Six quantum particles joined as a network of 8 bonds: bounds from springs

Six distinguishable particles of mass 1, except that number 6 has mass 10, move in the three-dimensional continuum at zero total momentum. They are bonded along 15, 16, 25, 26, 35, 36, 45, 46, and H = Σpᵢ²/2mᵢ + Σ_bonds v(r), with ħ = 1. Bound the ground-state energy E for v = −1/r and v = r⁶.

Bounds are rounded outwards (lower ones down, upper ones up), and the constants in their formulas in the safe direction. Percentages come from the printed numbers.

If the kinetic energy is at least Σap², with each p conjugate to its bond, then E is at least the sum of the lowest levels e(a) of ap² + v. The naive split divides each particle's 1/2m equally among its bonds. Any springs kr²/2 on the bonds give a split that wastes nothing: if their ground state has ⟨r²⟩ = (3/2)D on a bond, then a = kD²/2 and p = Σₗ⟨rₗ·r⟩pₗ/⟨r²⟩ (optimized Hall–Post). In the tables D, a and e are rounded down in turn, and sums count each bond of a row. For k = 1 the normal modes' z = ω² solve (z − 2)³(5z² − 32z + 30) = 0, and are 1.14, 2, 2, 2, 5.26, so Σω = ΣD ≈ 7.604.
bonds | naive a | D | a
15, 25, 35, 45 | 1/4 + 1/8 = 3/8 | 1.0843 | 0.5878
16, 26, 36, 46 | 1/4 + 1/80 = 21/80 | 0.8166 | 0.3334

For v = −1/r, scaling gives e(a) = −0.25/a. The best springs obey k ∝ 1/D^(3/2), solved by iteration (0.05 s) and rounded.
bond | naive e | e at k = 1 | tuned k | D | a | e
15 (×4) | −0.6667 | −0.4254 | 0.53 | 1.3640 | 0.4930 | −0.5071
16 (×4) | −0.9524 | −0.7499 | 1 | 0.8946 | 0.4001 | −0.6249
Summing over bonds gives E ≥ −6.4764 (naive), −4.7012 (k = 1) and −4.5280 (tuned k). Parabolas α + 0.172 kr²/2 that touch v lie above it, so envelope theory gives Σα + (3/2)Σω ≤ −6.0371 + 9.7059 × √0.172, and E ≤ −2.0117. A Gaussian with variances sD has ⟨H⟩ ≤ 2.4265/s − 6.1067/√s, so E ≤ −3.8421 at s = 0.632. Write it as exp(−ρ²/4s). Any function of this hyperradius ρ sees at most −0.64707∇² − 22.445/ρ in 15 dimensions, the operator that reproduces those terms, so E ≤ −3.9722. A sum of 50 Gaussians reaches −4.2664 (12 s).
Thus −4.5280 ≤ E ≤ −4.2664. Relative to the best upper bound, the three splits fall short by 52%, 10% and 6.1%, and the envelope misses by 53%. Tuning the springs closes 40% of the gap left at k = 1.

For v = r⁶, scaling gives e(a) ≥ 4.33859 a^(3/4). The best springs obey k ∝ D², solved by iteration (0.05 s) and rounded.
bond | naive e | e at k = 1 | tuned k | D | a | e
15 (×4) | 2.079 | 2.9125 | 1 | 1.1356 | 0.6447 | 3.1215
16 (×4) | 1.591 | 1.9035 | 0.67 | 0.9285 | 0.2888 | 1.7092
Summing over bonds gives E ≥ 14.680 (naive), 19.2640 (k = 1) and 19.3228 (tuned k). Parabolas α + 4.17 kr²/2 that touch v lie below it, so envelope theory gives Σα + (3/2)Σω ≥ −7.178 + 10.546 × √4.17, and E ≥ 14.357. A Gaussian with variances sD has ⟨H⟩ ≤ 2.6366/s + 951.32 s³, so E ≤ 20.165 at s = 0.174. Functions of its hyperradius see at most −0.70310∇² + 0.19636 ρ⁶ in 15 dimensions, so E ≤ 19.881. A sum of 50 Gaussians reaches 19.561 (3.2 s).
Thus 19.3228 ≤ E ≤ 19.561. Relative to the best upper bound, the three splits fall short by 25%, 1.5% and 1.2%, and the envelope misses by 27%. Tuning the springs closes 20% of the gap left at k = 1.